Onsager's bound for 53 line charges in a round harmonic trap

53 classical line charges (or point vortices) move in a plane: 50 of kind A (charge q = 1) and 3 of kind B (charge q = 13). A pair at distance r has the energy −qq′ ln r, and the trap gives each particle qρ²/2, where ρ is its distance from the centre. Enclose the lowest energy E₀.

Bounds are rounded outwards (lower ones down, upper ones up). Gaps come from the printed bounds.

Onsager's idea is to smear each charge over a disc of radius a. By Newton's theorem that can only lower the repulsions, and it adds the self-energy q²(1/8 − ½ ln a). The result is a charged fluid, whose energy is convex in its density, so it can't lie below the fluid's equilibrium.

The fluid. A layer that encloses the charge y balances at ρ² = y, and adds (y/2)(1 − ln y) per unit charge, whose integral is y²(3/8 − ¼ ln y). Here y runs from 0 to 89, so ρ runs from 0 to 9.434 and the energy is −5918.247.

Smearing also raises a particle's trap energy by (1/4)qa². The two costs are least at a² = q, when the disc has the fluid's density, and then total q²(3/8 − ½ ln a). The table uses the unrounded a.
kind | a | cost each | cost in all
A | 1 | 0.375 | 18.750
B | 3.6056 | −44.99411 | −134.982
Subtracting (−116.232) gives E₀ ≥ −5802.015.

The best of 300 numerical descents gives −5802.015 ≤ E₀ ≤ −5801.523. Its particles lie at these ρ:
kind | fluid | crystal | 2a | median distance to the nearest particle of any kind
A | 0.00–9.43 | 1 at 0.07, 4 at 1.85–1.91, 4 at 3.41–3.59, 6 at 5.12–5.27, 12 at 6.68–7.08, 23 at 8.41–8.74 | 2.00 | 1.76
B | 0.00–9.43 | 1 at 4.30, 2 at 6.00 | 7.21 | 4.20

Overlapping discs account for 13.6% of the gap (uncertified, from unrounded values): 78 AA pairs within 2.00, the closest at 1.66 (6.5%) and 30 AB pairs within 4.61, the closest at 4.20 (7.1%). The rest is the smeared crystal's energy above the fluid's. Relative to Σq² = 557, the gap is 0.088%. Other shapes, each at its best size, do no better:
smearing | lower bound | gap
hollow rings | −5829.0 | 4.9%
Gaussian clouds | −5812.8 | 2.0%
discs of one radius, 2.502 | −5871.8 | 13%